Density-matrix bounds for disilene (H₂SiSiH₂) as it twists about Si1–Si2, (8e, 8o)

The model geometry is C2h, with these bond lengths in Å: Si1–Si2 2.15; Si1–H1, Si1–H2, Si2–H3, Si2–H4 1.49. Angle: H1–Si1–Si2 120°. Dihedrals: H1–Si1–Si2–H3 31°, H2–Si1–Si2–H3 180°. From there the two halves turn rigidly about Si1–Si2, until the dihedral H1–Si1–Si2–H3 is θ = 0°, 30°, 60°, 90°, 120°, 150° and 180°. At each point H is the Coulomb Hamiltonian of 8 electrons in the 8 natural orbitals of a ¹A CASSCF/def2-SVP solution, with 12 inner orbitals (6 a, 6 b) kept full. This finite model is defined by its integrals in double precision, and its lower bounds say nothing about the continuum.

Orbitals at 30° (C2 labels; main atomic weights):
1 (a): σ(Si1–Si2); Si 3s 49%, Si 3p 32%
2 (b): σ(Si1–H1, Si2–H3); H1/H3 1s 53%, Si 3p 30%
3 (a): σ(Si–Si, Si–H); Si 3p 61%, H1/H3 1s 36%
4 (b): π(Si1–Si2); Si 3p 93%
5 (a): π*(Si1–Si2); Si 3p 93%
6 (b): σ*(Si–Si, Si–H); Si 3s 52%, H1/H3 1s 25%
7 (a): σ*(Si1–H1, Si2–H3); H1/H3 1s 43%, Si 3p 39%
8 (b): σ*(Si–Si, Si–H); Si 3p 68%, H1/H3 1s 19%

E(θ) is H's lowest singlet eigenvalue, in millihartree (mEh) from −579.927 hartree. The correlation energy will mean its depth below the restricted Hartree–Fock solution of H that is reached from Φ, the closed-shell determinant of these orbitals with most weight in that state. How do the lower bounds hold up along this path, and do MP2 or coupled cluster fall below them?

Energy bounds are rounded outwards (lower ones down, upper ones up), and MP2, CCSD and CCSD(T) energies towards E. The bounds' gaps, and the percentages that follow, come from the printed numbers.

⟨H⟩ is linear in the one- and two-electron density matrices (the moments), so its minimum under conditions that every state obeys is a lower bound, here certified in interval arithmetic. The minimizing moments are called the optimum. With annihilators a, occupations n = a†a and their total N, ⟨B†B⟩ ≥ 0 for any linear combination B of monomials aa (D), a†a† (Q) or a†a (G). For aaa (T1) or a†aa (T2), the three-electron terms cancel in ⟨B†B + BB†⟩ ≥ 0. The moments are spin-invariant, and obey the sum rules ⟨X(N − 8)⟩ = ⟨XS_z⟩ = 0 for X = 1 or a†a.

Full CI gives the trial state Ψ (¹A), which is numerically exact, so the gaps below are the lower bounds' own slack.
θ | natural occupations | weight of Φ | correlation energy | E ≤
0° | 1.98 1.98 1.97 1.85 0.15 0.03 0.02 0.01 | 0.90 | 72.1 | −61.978
30° | 1.98 1.98 1.97 1.87 0.12 0.03 0.02 0.01 | 0.91 | 70.6 | −70.830
60° | 1.98 1.98 1.97 1.86 0.14 0.03 0.02 0.01 | 0.90 | 72.3 | −63.588
90° | 1.98 1.98 1.97 1.76 0.24 0.03 0.02 0.01 | 0.85 | 78.7 | −42.320
120° | 1.98 1.98 1.98 1.19 0.81 0.04 0.02 0.01 | 0.57 | 106 | −21.000
150° | 1.98 1.98 1.97 1.65 0.35 0.03 0.02 0.01 | 0.80 | 84.4 | −32.202
180° | 1.98 1.98 1.97 1.83 0.17 0.03 0.02 0.02 | 0.88 | 74.6 | −53.140

Lower bounds, with each gap as a share of the correlation energy:
θ | DQ | DQG | DQG+T1 | DQG+T1+T2
0° | −435 (517%) | −70.36 (12%) | −64.08 (2.9%) | −62.119 (0.20%)
30° | −456 (546%) | −79.01 (12%) | −72.86 (2.9%) | −70.972 (0.20%)
60° | −481 (577%) | −71.94 (12%) | −65.80 (3.1%) | −63.736 (0.20%)
90° | −467 (540%) | −51.15 (11%) | −44.95 (3.3%) | −42.490 (0.22%)
120° | −312 (275%) | −29.55 (8.1%) | −23.66 (2.5%) | −21.173 (0.16%)
150° | −336 (360%) | −41.40 (11%) | −34.69 (2.9%) | −32.371 (0.20%)
180° | −360 (411%) | −61.61 (11%) | −55.27 (2.9%) | −53.303 (0.22%)
mean seconds | 0.1 | 0.2 | 0.6 | 3.8

Next is the DQG optimum, uncertified. An eigenvalue is the least value of a condition's mean square over B with coefficients of norm 1 (– if above −10⁻⁵).
θ | DQG gap | largest difference from Ψ's occupations | T1 eigenvalue | T2 eigenvalue | gap closed by T1
0° | 8.382 | 0.012 | −0.0067 | −0.011 | 75%
30° | 8.18 | 0.013 | −0.0065 | −0.010 | 75%
60° | 8.352 | 0.015 | −0.0065 | −0.010 | 74%
90° | 8.83 | 0.015 | −0.0068 | −0.011 | 70%
120° | 8.55 | 0.0078 | −0.0077 | −0.011 | 69%
150° | 9.198 | 0.0061 | −0.0082 | −0.012 | 73%
180° | 8.47 | 0.013 | −0.0080 | −0.012 | 75%

At 30°, Ψ has the leading weights |22220000⟩ 0.907, |22202000⟩ 0.053, |12211100⟩ 0.0054 (digits are occupations of that point's natural orbitals, in order). The DQG optimum violates T1, for example on orbitals 2 [σ(Si1–H1, Si2–H3)], 4 [π(Si1–Si2)] and 5 [π*(Si1–Si2)]. Take B₁ = a₅↑a₂↓a₂↑ and B₂ = a₅↑a₄↓a₄↑ (braces are anticommutators).
rounded mean of | Ψ | DQG
{B₁†, B₁} = n₂↑n₂↓n₅↑ + (1−n₂↑)(1−n₂↓)(1−n₅↑) = 1 − n₂↑ − n₂↓ − n₅↑ + n₂↑n₂↓ + n₂↑n₅↑ + n₂↓n₅↑ | 0.0654 | 0.0670
{B₂†, B₂} = n₄↑n₄↓n₅↑ + (1−n₄↑)(1−n₄↓)(1−n₅↑) | 0.0017 | −0.0002
{B₁†, B₂} = [n₅↑ + (1−n₅↑)]a†₂↑a†₂↓a₄↓a₄↑ = a†₂↑a†₂↓a₄↓a₄↑ | 0.0029 | 0.0100
The last column's −0.0002 for B₂ is already impossible, and the cross term makes it worse. For B = B₁ − 5B₂, ⟨B†B + BB†⟩ = 0.0670 − 25×0.0002 − 10×0.0100 = −0.0380, against 0.0789 in Ψ. Alone, this 2×2 block gives E ≥ −78.98, closing 0.4% of the gap.

That optimum also violates T2, for example on orbitals 6 [σ*(Si–Si, Si–H)], 7 [σ*(Si1–H1, Si2–H3)] and 8 [σ*(Si–Si, Si–H)]. Take B₁ = a†₇↓a₈↑a₇↑ and B₂ = a†₇↓a₇↑a₆↑.
rounded mean of | Ψ | DQG
{B₁†, B₁} = n₇↑(1−n₇↓)n₈↑ + (1−n₇↑)n₇↓(1−n₈↑) = n₇↓ − n₇↑n₇↓ + n₇↑n₈↑ − n₇↓n₈↑ | 0.0042 | 0.0027
{B₂†, B₂} = n₆↑n₇↑(1−n₇↓) + (1−n₆↑)(1−n₇↑)n₇↓ | 0.0023 | 0.0004
{B₁†, B₂} = −[n₇↑(1−n₇↓) − (1−n₇↑)n₇↓]a†₈↑a₆↑ = −(n₇↑ − n₇↓)a†₈↑a₆↑ | 0.0022 | 0.0016
In the last column the cross term's size exceeds the Cauchy–Schwarz limit √(0.0027×0.0004) = 0.0010. For B = B₁ − 2B₂, ⟨B†B + BB†⟩ = 0.0027 + 4×0.0004 − 4×0.0016 = −0.0021, against 0.0046 in Ψ. Alone, this 2×2 block gains next to nothing.

At 120°, Ψ has the leading weights |22220000⟩ 0.570, |22202000⟩ 0.390, |12211100⟩ 0.0089. The DQG optimum violates T1, for example on orbitals 1 [σ(Si1–Si2)], 3 [σ(Si1–H1, Si2–H3)] and 4, 5 [nonbonding]. Take B₁ = a₅↑a₄↑a₃↑ and B₂ = a₅↑a₄↑a₁↑.
rounded mean of | Ψ | DQG
{B₁†, B₁} = n₃↑n₄↑n₅↑ + (1−n₃↑)(1−n₄↑)(1−n₅↑) = 1 − n₃↑ − n₄↑ − n₅↑ + n₃↑n₄↑ + n₃↑n₅↑ + n₄↑n₅↑ | 0.0046 | 0.0028
{B₂†, B₂} = n₁↑n₄↑n₅↑ + (1−n₁↑)(1−n₄↑)(1−n₅↑) | 0.0014 | −0.0003
{B₁†, B₂} = [n₄↑n₅↑ − (1−n₄↑)(1−n₅↑)]a†₃↑a₁↑ = −(1 − n₄↑ − n₅↑)a†₃↑a₁↑ | 0.0000 | −0.0022
The last column's −0.0003 for B₂ is already impossible, and the cross term makes it worse. For B = B₁ + B₂, ⟨B†B + BB†⟩ = 0.0028 − 0.0003 − 2×0.0022 = −0.0019, against 0.0060 in Ψ. Alone, this 2×2 block, the better of two tried, gives E ≥ −29.51, closing 0.5% of the gap.

At 150°, where the DQG gap is largest in mEh, Ψ has the leading weights |22220000⟩ 0.798, |22202000⟩ 0.163, |12211100⟩ 0.0057. The DQG optimum violates T1, for example on orbitals 2 [σ(Si1–H1, Si2–H3)], 4 [π(Si1–Si2)] and 5 [mixed]. Take B₁ = a₅↑a₂↓a₂↑ and B₂ = a₅↑a₄↓a₄↑.
rounded mean of | Ψ | DQG
{B₁†, B₁} = n₂↑n₂↓n₅↑ + (1−n₂↑)(1−n₂↓)(1−n₅↑) = 1 − n₂↑ − n₂↓ − n₅↑ + n₂↑n₂↓ + n₂↑n₅↑ + n₂↓n₅↑ | 0.1741 | 0.1716
{B₂†, B₂} = n₄↑n₄↓n₅↑ + (1−n₄↑)(1−n₄↓)(1−n₅↑) | 0.0009 | −0.0002
{B₁†, B₂} = [n₅↑ + (1−n₅↑)]a†₂↑a†₂↓a₄↓a₄↑ = a†₂↑a†₂↓a₄↓a₄↑ | 0.0032 | 0.0149
The last column's −0.0002 for B₂ is already impossible, and the cross term makes it worse. For B = B₁ − 7B₂, ⟨B†B + BB†⟩ = 0.1716 − 49×0.0002 − 14×0.0149 = −0.0468, against 0.1734 in Ψ. Alone, this 2×2 block gives E ≥ −41.38, closing 0.2% of the gap.

That optimum also violates T2, for example on orbitals 1 [σ(Si1–Si2)], 3 [σ(Si–Si, Si–H)] and 4 [π(Si1–Si2)]. Take B₁ = a†₃↓a₄↑a₁↑ and B₂ = a†₁↓a₄↑a₁↑.
rounded mean of | Ψ | DQG
{B₁†, B₁} = n₁↑(1−n₃↓)n₄↑ + (1−n₁↑)n₃↓(1−n₄↑) = n₃↓ − n₁↑n₃↓ + n₁↑n₄↑ − n₃↓n₄↑ | 0.0090 | 0.0035
{B₂†, B₂} = n₁↑(1−n₁↓)n₄↑ + (1−n₁↑)n₁↓(1−n₄↑) | 0.0022 | 0.0004
{B₁†, B₂} = −[n₁↑n₄↑ − (1−n₁↑)(1−n₄↑)]a†₁↓a₃↓ = (1 − n₁↑ − n₄↑)a†₁↓a₃↓ | −0.0023 | −0.0023
In the last column the cross term's size exceeds the Cauchy–Schwarz limit √(0.0035×0.0004) = 0.0012. For B = B₁ + 2B₂, ⟨B†B + BB†⟩ = 0.0035 + 4×0.0004 − 4×0.0023 = −0.0041, against 0.0086 in Ψ. Alone, this 2×2 block gains next to nothing.

MP2, CCSD (iterated from the CISD amplitudes) and CCSD(T) are floating-point values for the same H, on the restricted Hartree–Fock solution that Φ relaxes to. A value below a lower bound is marked with the first rung that shows it. Unmarked values lie above E.
θ | HOMO–LUMO gap (hartree) | MP2 | CCSD | CCSD(T)
0° | 0.34 | −35.8 | −61.61 | −61.812
30° | 0.36 | −46.2 | −70.43 | −70.653
60° | 0.35 | −37.7 | −63.14 | −63.397
90° | 0.30 | −10.2 | −41.76 | −42.130
120° | 0.22 | 39.3 | −20.39 | −21.49 < DQG+T1+T2
150° | 0.26 | 4.9 | −31.72 | −32.028
180° | 0.32 | −25.3 | −52.72 | −52.947
CCSD(T) is below this H's exact energy at 120°, by at least −21.173 − (−21.49) = 0.317 mEh (0.30% of the correlation energy).

One point's lower bound and another's upper bound enclose E(120°) − E(30°), which the trial energies put at 49.83.
conditions | at least | at most | width over that
DQG | −29.55 − (−70.830) = 41.28 | −21.000 − (−79.01) = 58.01 | 34%
DQG+T1 | −23.66 − (−70.830) = 47.17 | −21.000 − (−72.86) = 51.86 | 9.4%
DQG+T1+T2 | −21.173 − (−70.830) = 49.657 | −21.000 − (−70.972) = 49.972 | 0.63%
DQG+T1 proves that 30° is the lowest of these points in this orbital space, whereas DQG cannot rule out 60°.